A quantum dot of 18 unit cubes in three layers

Layer 1:
· · A B ·
· · C · ·
· · D · ·
E · · · ·

Layer 2:
· · F G ·
· · H I J
K · L · ·
M N O · ·

Layer 3:
· · P Q ·
· · · R ·
· · · · ·
· · · · ·

Layers are stacked along z, with x to the right and y up the page. Bound the lowest eigenvalue λ of the continuum −∇² in the union of A to R, with ψ = 0 on its surface. How is the kinetic energy shared between the directions?

Bounds, including the ranges in percent, are rounded outwards (lower ones down, upper ones up). Gaps and those ranges come from the printed bounds.

Enlarging the dot lowers λ, so the enclosing 5×4×3 box gives λ ≥ π²(1/25 + 1/16 + 1/9) ≥ 2.108. The ball of the same volume 18, with a radius just under 1.6258, lies lower too (Faber–Krahn), so λ ≥ π²/1.6258² ≥ 3.733. Along a wall-to-wall chord of length ℓ, the kinetic energy is at least π²/ℓ² per unit probability. Summed over the axis-parallel chords through a point, 1/ℓ² is 1/16 + 1/9 + 1/4 = 61/144 in F and H; 1/9 + 1/9 + 1/4 = 17/36 in A; 1/9 + 1/4 + 1/4 = 11/18 in G, I, M and Q; 1/16 + 1/9 + 1 = 169/144 in O; 1/16 + 1/4 + 1 = 21/16 in L; 1/9 + 1/4 + 1 = 49/36 in B, C, D and P; and no less in E, J, K, N and R. So λ ≥ 61π²/144 ≥ 4.180.

A plane section, which costs at least its own lowest level (certified separately), can replace two of the chords. Each cube then pays for its section and for the chord normal to it.

normal | sections and their lower bounds | a cheapest cube | λ ≥
x | ACDFHLOP 3.41; BGIQR 4.69; EKM 9.58; J, N 19.73 | H: 3.41 + π²/9 | 4.50
y | ABFGPQ 3.56; CHIJR 7.68; EMNO 9.35; DL 12.33; K 19.73 | F: 3.56 + π²/16 | 4.17
z | FGHIJKLMNO 4.47; ABCD 9.35; PQR 9.58; E 19.73 | F: 4.47 + π²/9 | 5.56

The inscribed 2×1×3 box ABFGPQ gives λ ≤ 49π²/36 ≤ 13.44. A better trial state mixes the normalized ground states of four boxes, each extended by zero: u₁ on ABFGPQ (2×1×3, level 13.44), u₂ on ACDFHL (1×3×2, level 13.44), u₃ on FGHI (2×2×1, level 14.81) and u₄ on GIQR (1×2×2, level 14.81). Where they overlap, (∫uᵢuⱼ, ∫∇uᵢ·∇uⱼ) is (0.174, 0.812) for u₁u₂; (0.429, 2.60) for u₁u₃; (0.291, 1.77) for u₁u₄ and u₂u₃; (0.360, 2.67) for u₃u₄. These are rounded to the safe side, and ψ = 10u₁ + 7u₂ + 8u₃ + 5u₄ has ∫ψ² ≥ 421.492 and ∫|∇ψ|² ≤ 4439.17, so λ ≤ 10.54.

Hersch's method gives each shared face its own number p, and adds p∫ψ² over that face to the energy on one side and −p∫ψ² on the other, which changes nothing in total. Each cube then separates into intervals with these Robin coefficients at their ends (∞ at walls), and λ is at least the lowest cube's level. The table gives each interval's two coefficients and its ground state, with rounded constants and coordinates measured within the cube, and adds up the exact levels, each rounded down.

cube | x ends: ground state | y | z | level ≥
A | (∞, 1): sin(2.03x) | (0.7, ∞): sin(1.92(1−y)) | (∞, −1): z | 4.11 + 3.68 = 7.79
B | (−1, ∞): (1−x) | (∞, ∞): sin(πy) | (∞, −1.6): sinh(1.43z) | 9.86 − 2.04 = 7.82
C | (∞, ∞): sin(πx) | (1.7, −0.7): sinh(0.378y + 0.23) | (∞, −1.5): sinh(1.29z) | 9.86 − 0.15 − 1.66 = 8.05
D | (∞, ∞): sin(πx) | (∞, −1.7): sinh(1.55y) | (∞, −0.8): sin(0.759z) | 9.86 − 2.42 + 0.57 = 8.01
E | (∞, ∞): sin(πx) | (∞, ∞): sin(πy) | (∞, −3.4): sinh(3.39z) | 9.86 + 9.86 − 11.51 = 8.21
F | (∞, −0.1): sin(1.50x) | (0.6, ∞): sin(1.88(1−y)) | (1, 1.6): cos(1.44z − 0.61) | 2.26 + 3.53 + 2.08 = 7.87
G | (0.1, ∞): sin(1.63(1−x)) | (0.4, ∞): sin(1.79(1−y)) | (1.6, 0.9): cos(1.41z − 0.85) | 2.66 + 3.20 + 1.99 = 7.85
H | (∞, 0.2): sin(1.69x) | (2.4, −0.6): sin(0.473y + 0.19) | (1.5, ∞): sin(2.17(1−z)) | 2.85 + 0.22 + 4.72 = 7.79
I | (−0.2, 3.4): sin(1.08(1−x) + 0.31) | (∞, −0.4): sin(1.26y) | (∞, 1.8): sin(2.25z) | 1.16 + 1.59 + 5.04 = 7.79
J | (−3.4, ∞): sinh(3.39(1−x)) | (∞, ∞): sin(πy) | (∞, ∞): sin(πz) | −11.51 + 9.86 + 9.86 = 8.21
K | (∞, ∞): sin(πx) | (−3.4, ∞): sinh(3.39(1−y)) | (∞, ∞): sin(πz) | 9.86 − 11.51 + 9.86 = 8.21
L | (∞, ∞): sin(πx) | (2.9, −2.4): sinh(2.40y + 1.2) | (0.8, ∞): sin(1.96(1−z)) | 9.86 − 5.75 + 3.83 = 7.94
M | (∞, −2.2): sinh(2.14x) | (∞, 3.4): sin(2.51y) | (3.4, ∞): sin(2.51(1−z)) | −4.58 + 6.28 + 6.28 = 7.98
N | (2.2, −3.4): cosh(3.40x + 0.77) | (∞, ∞): sin(πy) | (∞, ∞): sin(πz) | −11.58 + 9.86 + 9.86 = 8.14
O | (3.4, ∞): sin(2.51(1−x)) | (∞, −2.9): sinh(2.88y) | (∞, ∞): sin(πz) | 6.28 − 8.31 + 9.86 = 7.83
P | (∞, −1): x | (∞, ∞): sin(πy) | (−1.6, ∞): sinh(1.43(1−z)) | 9.86 − 2.04 = 7.82
Q | (1, ∞): sin(2.03(1−x)) | (0.6, ∞): sin(1.88(1−y)) | (−0.9, ∞): sin(0.542(1−z)) | 4.11 + 3.53 + 0.29 = 7.93
R | (∞, ∞): sin(πx) | (∞, −0.6): sin(1.05y) | (−1.8, ∞): sinh(1.68(1−z)) | 9.86 + 1.10 − 2.82 = 8.14

Hence λ ≥ 7.79, set by A, H and I, which beats the planes' 5.56. Subdividing tightens this. Each row below uses the optimal p on its grid for the lower bound, and Rayleigh–Ritz with piecewise triquadratic functions for the upper one. Graded parts grow as 1:3:5 from both ends.

parts per side | numbers p | functions | lower | upper | gap/upper | time
1 | 23 | 47 | 7.87 | 9.29 | 15% | 10 ms
2 equal | 308 | 711 | 8.21 | 9.05 | 9.3% | 50 ms
4 equal | 2960 | 7343 | 8.54 | 8.96 | 4.7% | 0.6 s
4 graded | 2960 | 7343 | 8.65 | 8.93 | 3.1% | 0.6 s
6 graded | 10548 | 26807 | 8.76 | 8.92 | 1.8% | 4.3 s

Let T be the ground state's kinetic energy along one axis. Multiplying that term by t is the same as dividing lengths along the axis by √t, and the new level is at most 8.92 + (t − 1)T.

axis | t | lower | upper | hence
x | 0.64 | 7.41 | 7.66 | T ≤ 4.20
x | 1.44 | 9.94 | 10.25 | T ≥ 2.31
y | 0.64 | 7.38 | 7.60 | T ≤ 4.28
y | 1.44 | 9.86 | 10.19 | T ≥ 2.13
z | 0.64 | 7.66 | 7.90 | T ≤ 3.50
z | 1.44 | 9.60 | 9.91 | T ≥ 1.54

With 8.76 ≤ λ ≤ 8.92, T is 25% to 48% of λ along x (the best trial state has 35.9%), 23% to 49% of λ along y (the best trial state has 36.1%) and 17% to 40% of λ along z (the best trial state has 28.0%).